Ground-state bootstrap of a loop of four Josephson junctions

Superconducting islands 1, 2 and 3 and the ground, 0, are joined by the junctions 1–0 (two pairs at a time), 1–2, 2–3 (flux phase π/2) and 3–0. A junction of the default area, 1, has capacitance C and Josephson energy 3, in units of e²/2C. H = 4nᵀc⁻¹n + V, where c is the capacitance matrix in units of C, nⱼ = −i ∂/∂φⱼ counts Cooper pairs, with no cut-off, and
  V = −3 cos φ₃ − 3 cos 2φ₁ − 3 cos(φ₁ − φ₂) + 3 sin(φ₂ − φ₃).
Bound the ground energy E₀ on both sides.

Bounds, including derived ones, are rounded outwards (lower ones down, upper ones up). Gaps and growth factors come from the printed numbers.

Here c = [2, −1, 0; −1, 2, −1; 0, −1, 2], so the charging energy is 3n₁² + 4n₁n₂ + 2n₁n₃ + 4n₂² + 4n₂n₃ + 3n₃². The ground state is invariant under (φ₁, φ₂, φ₃) → (−φ₁ + π, −φ₂ + π, −φ₃). For an angle θ, write i[H, θ] = 2κm with [θ, m] = i, and V′ = i[m, V]. The stationarity of m sin tθ is the recursion 2κt⟨m cos tθ m⟩ = ⟨V′ sin tθ⟩ − ½κt³⟨cos tθ⟩. For instance, at t = 1:
  θ = 2φ₁: κ = 12, m = (3n₁ + 2n₂ + n₃)/6, V′ = 0.5 sin φ₃ + 3 sin 2φ₁ + 0.5 sin(φ₁ − φ₂) + 0.5 cos(φ₂ − φ₃)
    ⟨m cos θ m⟩ = (6 − 24⟨cos 2φ₁⟩ + ⟨cos(φ₁ + φ₂)⟩ − ⟨cos(2φ₁ + φ₃)⟩ + ⟨cos(2φ₁ − φ₃)⟩ − 6⟨cos 4φ₁⟩ − ⟨cos(3φ₁ − φ₂)⟩ + ⟨sin(2φ₁ + φ₂ − φ₃)⟩ + ⟨sin(2φ₁ − φ₂ + φ₃)⟩)/96
  θ = φ₁ − φ₂: κ = 3, m = (n₁ − 2n₂ − n₃)/3, V′ = −sin φ₃ + 2 sin 2φ₁ + 3 sin(φ₁ − φ₂) − cos(φ₂ − φ₃)
    ⟨m cos θ m⟩ = (3 + 2⟨cos(φ₁ + φ₂)⟩ − ⟨sin(φ₁ − φ₃)⟩ − 3⟨cos(φ₁ − φ₂)⟩ + ⟨cos(φ₁ − φ₂ + φ₃)⟩ − ⟨cos(φ₁ − φ₂ − φ₃)⟩ − 2⟨cos(3φ₁ − φ₂)⟩ − 3⟨cos(2φ₁ − 2φ₂)⟩ − ⟨sin(φ₁ − 2φ₂ + φ₃)⟩)/12

For a real periodic F, H is the local energy ε = (H exp F)/exp F plus a positive form in the operators ∂ⱼ − ∂ⱼF. Take
  F = 0.5 cos φ₃ + 0.2 cos 2φ₁ + 0.5 cos(φ₁ − φ₂) − 0.5 sin(φ₂ − φ₃)
  ∂₁F = −0.4 sin 2φ₁ − 0.5 sin(φ₁ − φ₂)
  ∂₂F = 0.5 sin(φ₁ − φ₂) − 0.5 cos(φ₂ − φ₃)
  ∂₃F = −0.5 sin φ₃ + 0.5 cos(φ₂ − φ₃)
  ε = −1.365 + 0.25 sin φ₂ − 1.5 cos φ₃ − 0.6 cos 2φ₁ − 0.2 cos(φ₁ + φ₂) + 0.25 sin(φ₁ − φ₃) − 1.5 cos(φ₁ − φ₂) + 1.5 sin(φ₂ − φ₃) + 0.375 cos 2φ₃ + 0.2 cos(2φ₁ + φ₃) − 0.2 cos(2φ₁ − φ₃) − 0.25 cos(φ₁ − φ₂ + φ₃) + 0.25 cos(φ₁ − φ₂ − φ₃) − 0.25 sin(φ₂ − 2φ₃) + 0.24 cos 4φ₁ + 0.2 cos(3φ₁ − φ₂) − 0.2 sin(2φ₁ + φ₂ − φ₃) − 0.2 sin(2φ₁ − φ₂ + φ₃) + 0.375 cos(2φ₁ − 2φ₂) + 0.25 sin(φ₁ − 2φ₂ + φ₃) − 0.375 cos(2φ₂ − 2φ₃)
A sum of squares proves ε ≥ −5.1, so E₀ ≥ −5.1.

At level L, an operator O combines products of up to L of V's exponentials, and of up to L − 1 with one nⱼ. Every state has ⟨O†O⟩ ≥ 0, and the ground state is stationary and has ⟨O†[H, O]⟩ ≥ 0 too. The least and greatest ⟨H⟩ that they allow bound E₀, by exactly checked semidefinite duals. The gap is from the lower bound to the best trial energy, relative to the energy gained from V, −E₀ ≈ 3.82.

L | operators | lower, from ⟨O†O⟩ alone | lower | upper | gap | seconds
1 | 12 | −5.46 | −4.90 | none | 0.28 | 0.09
2 | 68 | −3.97 | −3.901 | 0.86 | 0.020 | 14

Trial states give E₀ ≤ −2.14 (a product state) and E₀ ≤ −3.823 (all |nⱼ| ≤ 9). With constraints left out at level 2:

restriction | lower | distance from the best trial energy grows by
no product of two exponentials | −4.33 | ×6.5
no new operator uses φ₁ − φ₂ | −4.27 | ×5.7
no new operator uses φ₂ − φ₃ | −4.27 | ×5.7

The constraints bound other means too. The last two columns are uncertified.

mean of | certified at level 2, with ⟨H⟩ ≤ the trial energy | an optimum of ⟨O†O⟩ ≥ 0 at level 1 | product state
cos 2φ₁ | [0.19, 0.31] | 0.44 | 0.27
cos(φ₁ − φ₂) | [0.55, 0.67] | 0.70 | 0.25
sin(φ₂ − φ₃) | [−0.67, −0.55] | −0.70 | −0.35
cos φ₃ | [0.55, 0.67] | 0.70 | 0.68

O = −sin φ₃ + 0.2 sin 2φ₁ − sin(φ₁ − φ₂) − cos(φ₂ − φ₃) has zero mean, ⟨O[H, O]⟩ ≤ 3.154 and ⟨O²⟩ ≥ 0.982, so E₁ − E₀ ≤ 3.212 (diagonalization gives 1.381). Second-order perturbation theory gives −4.88, which is provably too low. The harmonic approximation min V + ½Σω, with min V ≈ −10.882 and ω ≈ 4.61, 4.61, 8.68, gives −1.932, which is provably too high.